Certified bond orders and spin densities of the cation of heptafulvene in the Pariser–Parr–Pople model

The neutral parent is C₈H₈, with the SMILES C=C1C=CC=CC=C1. Its eight carbons, numbered in that order, have one π orbital each, and the eight bonds are 1–2–…–8 and 2–8. The Hamiltonian is H = −t Σ hᵢⱼ + U Σ nᵢ↑nᵢ↓ + Σ Vᵢⱼ(nᵢ − 1)(nⱼ − 1), where hᵢⱼ = Σσ (c†ᵢσ cⱼσ + h.c.) hops along a bond. Here t = 2.4 eV and U = 8 eV. The geometry is idealized as flat, with bonds of 1.4 Å, regular rings and radial bonds from the rings. The last sum has each pair of atoms once. At r Å apart, Vᵢⱼ is the screened form U/(2√(1 + 0.6117r²)) rounded to 0.01 eV, which at the shortest distances gives 2.70 eV at 1.40 Å, 1.90 eV at 2.37 Å and 1.81 eV at 2.52 Å.

Consider the lowest state of this finite lattice model with seven π electrons and total spin S = Sᶻ = 1/2, or the equal mixture if there are several. We bound its expectation values of 12 local operators X, such as h₃₄, Sᶻ₁, n₁↑n₁↓ and S₃·S₄. A bond's order is ⟨hᵢⱼ⟩/2.

Bounds are rounded outwards (lower ones down, upper ones up, after a tiny safety margin that can shift even round values). Ratios and percentages come from the printed numbers.

The Hückel levels are −5.019, −3.463, −2.993, −0.519, 1.068, 1.863, 4.325 and 4.737 eV, so seven free electrons leave an open shell, with one in the orbital at −0.519 eV. Atom by atom, the frontier orbital is (0.70, 0.15, −0.33, −0.22, 0.29, 0.29, −0.22, −0.33) at −0.519 eV. A Lanczos vector of spin 1/2 over 3920 determinants shows that the lowest doublet has ⟨H⟩ ≤ −17.2246 eV, against −15.9458 eV for the best determinant found, a correlation energy of 1.2788 eV. So that doublet's ⟨X⟩ lies between the least and greatest values over all moments that obey its ceiling on ⟨H⟩, make ⟨A†B⟩ a positive semidefinite matrix, and have ⟨A†Z⟩ = 0 for Z = Σnᵢ − 7 and the total Sᶻ − 1/2 and S⁺. They are also invariant under the symmetry (3↔8, 4↔7, 5↔6). A and B run over 1, cᵢσ, nᵢ, nᵢ↑nᵢ↓, cᵢ↑cᵢ↓ and the spins Sᵢ and the families below, together with adjoints, spin-rotated images and i ↔ j.

level | added | moments | ⟨H⟩ ≥ | room under the ceiling | room/correlation energy | seconds for all X
1 | nᵢ↓cᵢ↑ on the 8 atoms | 304 | −18.9670 | 1.7424 | 136% | 5.2
2 | c†ᵢσ cⱼσ′ and cᵢσ cⱼσ′ on the 8 bonds | 768 | −18.1556 | 0.9310 | 73% | 33
3 | Sᶻᵢcⱼ↑ + S⁻ᵢcⱼ↓ on the 8 bonds; nᵢcⱼ↑ on the 8 bonds | 1485 | −17.6967 | 0.4721 | 37% | 110
4 | stationarity conditions, ⟨[H, A†B]⟩ = 0, true of any eigenstate, for A and B of the form cᵢ↑ or nᵢ↓cᵢ↑ | 1585 | −17.6961 | 0.4715 | 37% | 130

Each end of each interval on ⟨X⟩ has its own verified certificate.

X | free electrons | level 1 | level 2 | level 3 | level 4 | symmetry-averaged trial state
h₁₂ | 1.300 | [−0.14, 1.90] | [0.20, 1.74] | [0.424, 1.586] | [0.576, 1.481] | 1.035
h₂₃ | 1.001 | [0.25, 1.40] | [0.54, 1.34] | [0.674, 1.265] | [0.719, 1.236] | 1.026
h₃₄ | 1.381 | [0.45, 1.77] | [0.75, 1.64] | [0.895, 1.536] | [0.901, 1.529] | 1.276
h₄₅ | 1.200 | [0.32, 1.75] | [0.61, 1.60] | [0.771, 1.492] | [0.775, 1.484] | 1.157
h₅₆ | 1.312 | [0.02, 1.90] | [0.46, 1.75] | [0.692, 1.612] | [0.695, 1.600] | 1.238
h₃₄ − h₂₃ | 0.380 | [−0.77, 1.30] | [−0.45, 0.94] | [−0.268, 0.742] | [−0.253, 0.711] | 0.250
Sᶻ₁ | 0.245 | [−0.25, 0.51] | [−0.19, 0.50] | [−0.022, 0.475] | [0.023, 0.439] | 0.347
Sᶻ₂ | 0.011 | [−0.24, 0.37] | [−0.19, 0.25] | [−0.152, 0.175] | [−0.111, 0.113] | −0.036
n₁↑n₁↓ | 0.108 | [−0.01, 0.40] | [−0.01, 0.26] | [−0.001, 0.189] | [0.006, 0.127] | 0.047
n₂↑n₂↓ | 0.227 | [−0.01, 0.52] | [0.00, 0.40] | [0.031, 0.317] | [0.062, 0.245] | 0.152
S₂·S₃ | −0.093 | [−0.65, 0.65] | [−0.40, 0.06] | [−0.298, −0.018] | [−0.292, −0.025] | −0.153
S₃·S₄ | −0.177 | [−0.65, 0.65] | [−0.49, −0.03] | [−0.402, −0.098] | [−0.400, −0.099] | −0.246

No level proves that bond 3–4 has a higher order than 2–3, that the interaction lowers ⟨n₁↑n₁↓⟩, that the interaction lowers ⟨S₃·S₄⟩ or that the spin density on atom 2 is negative, as in the trial state. Subtracting level 4's intervals of h₃₄ and h₂₃ would give [−0.335, 0.810], 1.19 times as wide as bounding the difference itself. Stationarity narrows the intervals by 1% for S₃·S₄ up to 36% for n₁↑n₁↓.

A worse trial state raises the ceiling. At level 3 the interval for h₂₃ then grows like this:

ceiling raised by | room | interval | width/√room
0 | 0.4721 | [0.674, 1.265] | 0.86
0.5 | 0.9721 | [0.497, 1.338] | 0.85
1 | 1.4721 | [0.354, 1.377] | 0.84
7 | 7.4721 | [−0.746, 1.415] | 0.79

From the first row to the third, the width goes as the room to the power 0.48, near the ½ expected if the least energy at fixed ⟨X⟩ is quadratic in ⟨X⟩.